Choosing moments to bound the energy of a C₁₂H₁₂ non-Kekulé diradical with one pentagon in the Hubbard model

The molecule is C₁₂H₁₂, with the SMILES [CH2]C(=C)C([CH2])=CC=C1C=CC=C1. Its 12 carbons, numbered in that order, have one π orbital each, and the 12 bonds are 1–2–3, 4–5, 6–7–…–12, 2–4, 4–6 and 8–12. The Hamiltonian is H = −t Σ hᵢⱼ + U Σ nᵢ↑nᵢ↓, where hᵢⱼ = Σσ (c†ᵢσ cⱼσ + h.c.) hops along a bond. Here t = 1 and U = 2, so energies are in units of t.

E₀ is the lowest energy of this finite lattice model with 12 π electrons. Which of 10 families of constraints raise a lower bound on it most?

Bounds are rounded outwards (lower ones down, upper ones up), and in the table of candidates, shares between 1.5% and 2% are rounded down. Unless stated otherwise, gaps and percentages come from the printed numbers.

The Hückel levels are −2.201, −2, −1.312, −0.872, −0.618, −0.307, 0, 0.578, 1.136, 1.618, 1.856 and 2.123, so 12 free electrons close a shell below a gap of 0.307, at a total of −14.62. With the interaction, the best determinant found, which breaks spin symmetry with |n↑ − n↓| up to 0.70, gives E₀ ≤ −8.80050, and a Lanczos vector of spin 0 over 853,776 determinants gives E₀ ≤ −9.50510. Their difference, 0.70460, serves as the correlation energy.

A ground state makes the matrix ⟨A†B⟩ positive semidefinite for A, B in any list of operators, and has ⟨A†(Σnᵢ − 12)⟩ = 0, so the least ⟨H⟩ under these conditions is a lower bound. The first list has 1, cᵢσ, nᵢ, nᵢ↑nᵢ↓, cᵢ↑cᵢ↓, the spins Sᵢ and their adjoints. Averaging over spin rotations and the four permutations of the atoms that preserve H leaves 295 unknown moments, and the bound is −14.15478. No state has the optimal moments found. They make atom 2 empty, single and double with probabilities p₀ = 0.000, p₁ = 1.000 and p₂ = 0.000, for which Cauchy–Schwarz limits √(⟨h₁₂⟩² + ⟨h₂₃⟩² + ⟨h₂₄⟩²) to √(8p₁)(√p₀ + √p₂) = 0.00, yet they have √(1.324² + 1.324² + 0.694²) = 2.00.

At atom 2 the equations of motion are
  [c₂↑, H] = −c₁↑ − c₃↑ − c₄↑ + 2n₂↓c₂↑,
  [n₂↓c₂↑, H] = 2n₂↓c₂↑ − (n₂↓c₁↑ − S⁻₂c₁↓ + c†₁↓c₂↑c₂↓) − (n₂↓c₃↑ − S⁻₂c₃↓ + c†₃↓c₂↑c₂↓) − (n₂↓c₄↑ − S⁻₂c₄↓ + c†₄↓c₂↑c₂↓).
They suggest some of these 10 candidates, each taken together with adjoints, spin-rotated images and i ↔ j:
- Hubbard operators: nᵢ↓cᵢ↑ on the 12 atoms
- bond hops: c†ᵢσ cⱼσ′ on the 12 bonds
- spin-dressed electrons: Sᶻᵢcⱼ↑ + S⁻ᵢcⱼ↓ on the 12 bonds
- charge-dressed electrons: nᵢcⱼ↑ on the 12 bonds
- pair-dressed holes: c†ⱼ↓cᵢ↑cᵢ↓ on the 12 bonds
- spin-3/2 operators: S⁺ᵢcⱼ↓ on the 12 bonds
- distant spin dressings: Sᶻᵢcₖ↑ + S⁻ᵢcₖ↓ on the 15 pairs i, k two bonds apart
- three-site operators: the spin-½ parts of c†cc, one factor per atom, on the 15 connected triples
- three-site density matrices: ρ ⪰ 0 on the 15 connected triples
- stationarity conditions: ⟨[H, A†B]⟩ = 0, true of any eigenstate, for A and B of the form cᵢ↑ or nᵢ↓cᵢ↑

Each round tries every candidate left. The table gives the share of the remaining gap that it closes, and the best is kept. A row ends when its family is kept, and too large means over 3500 moments. We stop after six rounds. Figures for sets whose bounds aren't printed use unrounded values.

candidate | round 1 | round 2 | round 3 | round 4 | round 5 | round 6
Hubbard operators | 82%
bond hops | 72% | 4% | 9% | 1% | 3% | 1.5%
spin-dressed electrons | 0% | 57%
charge-dressed electrons | 53% | 12% | 7% | 7% | 12% | too large
pair-dressed holes | 46% | 6% | 5% | 4% | 18%
spin-3/2 operators | 0% | 0% | 10% | 0.1% | 0% | 0%
distant spin dressings | 0% | 43% | 52%
three-site operators | 0% | 11% | too large | too large | too large | too large
three-site density matrices | 65% | 29% | 27% | 8%
stationarity conditions | 0% | <0.1% | 1.9% | 1% | 4% | 3%

round | added | moments | largest block | seconds for the kept set | E₀ ≥ | gap/correlation energy
1 | Hubbard operators | 412 | 18 | 0.1 | −10.34682 | 119%
2 | spin-dressed electrons | 810 | 35 | 0.6 | −9.86340 | 51%
3 | distant spin dressings | 1579 | 55 | 2.6 | −9.67882 | 25%
4 | three-site density matrices | 2122 | 55 | 6.1 | −9.66533 | 23%
5 | pair-dressed holes | 2843 | 72 | 11 | −9.63579 | 19%
6 | stationarity conditions | 2928 | 72 | 13 | −9.63247 | 18%

The spin-dressed electrons work together with the Hubbard operators: they raise the bound by under 0.001 in round 1, but by 0.48342 in round 2. Once the Hubbard operators are in, the gain from bond hops falls from 3.355 to 0.030. Leaving one family out of the final set multiplies its gap by 2.7 (Hubbard operators), 2.4 (spin-dressed electrons), 1.66 (distant spin dressings), 1.27 (three-site density matrices), 1.21 (pair-dressed holes) and 1.03 (stationarity conditions).

Here are some uncertified moments of the optima found, beside the symmetry-averaged trial state's. Spin correlations are left out where the energy needn't fix them yet.

moment | round 1 | round 2 | round 6 | trial state
⟨n₁⟩ | 0.996 | 0.968 | 0.995 | 0.995
⟨n₂⟩ | 0.991 | 0.967 | 0.996 | 0.997
⟨n₄⟩ | 0.989 | 0.979 | 0.978 | 0.974
⟨n₅⟩ | 0.996 | 0.971 | 0.973 | 0.968
⟨n₆⟩ | 0.996 | 0.985 | 0.971 | 0.950
⟨n₁↑n₁↓⟩ | 0.075 | 0.081 | 0.100 | 0.102
⟨n₂↑n₂↓⟩ | 0.170 | 0.162 | 0.180 | 0.183
⟨n₄↑n₄↓⟩ | 0.160 | 0.166 | 0.170 | 0.174
⟨n₅↑n₅↓⟩ | 0.096 | 0.101 | 0.105 | 0.109
⟨n₆↑n₆↓⟩ | 0.130 | 0.143 | 0.143 | 0.141
⟨h₁₂⟩ | 1.233 | 1.204 | 1.205 | 1.209
⟨h₂₄⟩ | 0.729 | 0.753 | 0.717 | 0.713
⟨h₄₅⟩ | 1.378 | 1.357 | 1.355 | 1.347
⟨h₄₆⟩ | 0.969 | 0.974 | 0.982 | 0.997
⟨h₆₇⟩ | 1.308 | 1.289 | 1.267 | 1.213
⟨S₁·S₂⟩ | – | −0.286 | −0.267 | −0.266
⟨S₂·S₄⟩ | – | −0.108 | −0.081 | −0.079
⟨S₄·S₅⟩ | – | −0.337 | −0.324 | −0.311
⟨S₄·S₆⟩ | – | −0.195 | −0.164 | −0.160

The mean occupations per one-electron orbital, each rounded on its own, are:

level | round 1 | round 2 | round 6 | trial state
−2.201 | 1.972 | 1.974 | 1.956 | 1.959
−2.000 | 1.968 | 1.959 | 1.955 | 1.955
−1.312 | 1.923 | 1.929 | 1.928 | 1.926
−0.872 | 1.834 | 1.864 | 1.854 | 1.853
−0.618 | 1.593 | 1.699 | 1.759 | 1.906
−0.307 | 1.347 | 1.249 | 1.132 | 0.994
0.000 | 0.988 | 0.923 | 0.998 | 1.000
0.578 | 0.211 | 0.157 | 0.163 | 0.162
1.136 | 0.077 | 0.077 | 0.093 | 0.094
1.618 | 0.034 | 0.073 | 0.067 | 0.061
1.856 | 0.030 | 0.051 | 0.051 | 0.049
2.123 | 0.024 | 0.044 | 0.043 | 0.041

With the multipliers checked in interval arithmetic, the families kept give −9.63247 ≤ E₀ ≤ −9.50510. For other values of U, here is the bracket with the first list and Hubbard operators, and the share of it that one more family closes. Families that would need 1800 moments or more in the original model are left out.

U | 1 | 4 | 8 | 16
E₀ ≤ | −11.674 | −6.501 | −3.719 | −1.938
E₀ ≥ | −12.115 | −7.867 | −5.093 | −2.854
bond hops | 4% | 5% | 4% | 3%
spin-dressed electrons | 55% | 55% | 57% | 61%
charge-dressed electrons | 14% | 14% | 17% | 15%
pair-dressed holes | 7% | 6% | 5% | 2%
spin-3/2 operators | 0% | 0% | 0% | 0%
distant spin dressings | 49% | 31% | 21% | 10%
three-site density matrices | 35% | 28% | 35% | 42%
stationarity conditions | 0.1% | 0% | 0% | 0%